Lowest level of a ridge on a quantum well with 250 meV barriers

In this cross-section the outer rectangles reach to infinity. The inner column is 6 nm wide, and the inner rows, from the top, 3 and 3 nm high.

  1    2    3
  4   [5]   6
 [7]  [8]  [9]
 10   11   12

Brackets mark the well material, with V = 0 and effective mass m = 0.067. Elsewhere V = 250 meV and m = 0.092. Bound the lowest level E of −∇·c∇ + V in the plane, where c = (38.1/m) meV·nm², and its binding energy below the continuum of the quantum wells. Then bound the probabilities of some well-occupied rectangles.

Bounds, including those on the binding energy and probabilities, are rounded outwards (lower ones down, upper ones up). Gaps, binding energies and the probabilities' ranges come from the printed bounds.

In meV and nm, c = 568.7 in the well and 414.1 outside. Motion along any one column or row costs at least that line's one-dimensional lowest level ε.

line | well widths | ε ≥
column 1, 4, 7, 10 | 3 nm | 125.4
column 2, 5, 8, 11 | 6 nm | 61
column 3, 6, 9, 12 | 3 nm | 125.4
row 1, 2, 3 | no well | 250
row 4, 5, 6 | 6 nm | 61
row 7, 8, 9 | unbounded | 0
row 10, 11, 12 | no well | 250

The outermost lines put the continuum's edge between 125.471 and 125.472. With ε as the potential along the other axis, and the smaller c throughout, the adiabatic bound is E ≥ 91.4 by columns and 78.9 by rows. Hard walls around a 6×6 nm rectangle give E ≤ 568.7×π²/18 ≤ 311.9, too high to show binding.

Hersch's method gives each shared border its own number p, and adds p∫ψ² over that border to the energy on one side and −p∫ψ² on the other, which changes nothing in total. Each rectangle then separates into intervals with these Robin coefficients at their ends (c∂ψ/∂n + pψ = 0), and E is at least the lowest rectangle's level. The table gives each interval's two coefficients and its ground state, with rounded constants and coordinates measured within the rectangle, and adds up the exact levels, each rounded down.

rectangle | x ends: ground state | y ends: ground state | level ≥
1 | (open, −176): exp(0.425x) | (−178, open): exp(−0.430y) | 250 − 74.8 − 76.6 = 98.6
2 | (176, 176): cos(0.312x − 0.94) | (−282, open): exp(−0.681y) | 250 + 40.4 − 192.1 = 98.3
3 | (−176, open): exp(−0.425x) | (−178, open): exp(−0.430y) | 250 − 74.8 − 76.6 = 98.6
4 | (open, −180): exp(0.435x) | (−176, 178): sinh(0.425(3−y) + 2.5) | 250 − 78.3 − 74.7 = 97.0
5 | (180, 180): cos(0.281x − 0.84) | (−20, 282): sin(0.302(3−y) + 0.55) | 45.0 + 52.0 = 97.0
6 | (−180, open): exp(−0.435x) | (−176, 178): sinh(0.425(3−y) + 2.5) | 250 − 78.3 − 74.7 = 97.0
7 | (open, −106): exp(0.186x) | (244, 176): cos(0.453y − 0.76) | −19.8 + 116.5 = 96.7
8 | (106, 106): cos(0.228x − 0.68) | (264, 20): cos(0.345y − 0.93) | 29.6 + 67.5 = 97.1
9 | (−106, open): exp(−0.186x) | (244, 176): cos(0.453y − 0.76) | −19.8 + 116.5 = 96.7
10 | (open, −56): exp(0.135x) | (open, −244): exp(0.589y) | 250 − 7.6 − 143.8 = 98.6
11 | (56, 56): cos(0.199x − 0.60) | (open, −264): exp(0.637y) | 250 + 16.3 − 168.3 = 98.0
12 | (−56, open): exp(−0.135x) | (open, −244): exp(0.589y) | 250 − 7.6 − 143.8 = 98.6

Hence E ≥ 96.7, set by rectangles 7 and 9. Subdividing tightens this. Each row below uses the optimal p on its grid for the lower bound, and Rayleigh–Ritz with piecewise biquadratic functions for the upper one. Those end in exponential tails.

parts per inner side | per open side | numbers p | lower | upper | gap/binding | time
1 | 1 | 17 | 97.1 | 101.6 | 17% | 7 ms
2 | 2 | 82 | 98.28 | 98.94 | 2.5% | 10 ms
4 | 4 | 356 | 98.57 | 98.75 | 0.67% | 40 ms
8 | 8 | 1480 | 98.673 | 98.717 | 0.16% | 0.1 s
16 | 17 | 6484 | 98.702 | 98.713 | 0.041% | 0.7 s

It binds by 26.758 to 26.770 meV (the table divides by the first), where the adiabatic bound allows 34.1 and the certificate 28.8.

Add a potential ±v where the ground state has probability P. As a trial state it gives E(±v) ≤ E ± vP, so with E ≤ 98.713, Hersch's lower bounds on E(+v) and E(−v) confine P.

place | v | E(+v) ≥ | E(−v) ≥ | proved range of P | best trial state
8 | 5 | 100.393 | 96.913 | 33.6% to 36.0% | 34.8%
5 | 5 | 100.073 | 97.228 | 27.2% to 29.7% | 28.4%
7 | 5 | 99.135 | 98.168 | 8.4% to 10.9% | 9.6%
11 | 5 | 98.887 | 98.454 | 3.4% to 5.2% | 4.3%
the barrier | 5 | 99.539 | 97.792 | 16.5% to 18.5% | 17.5%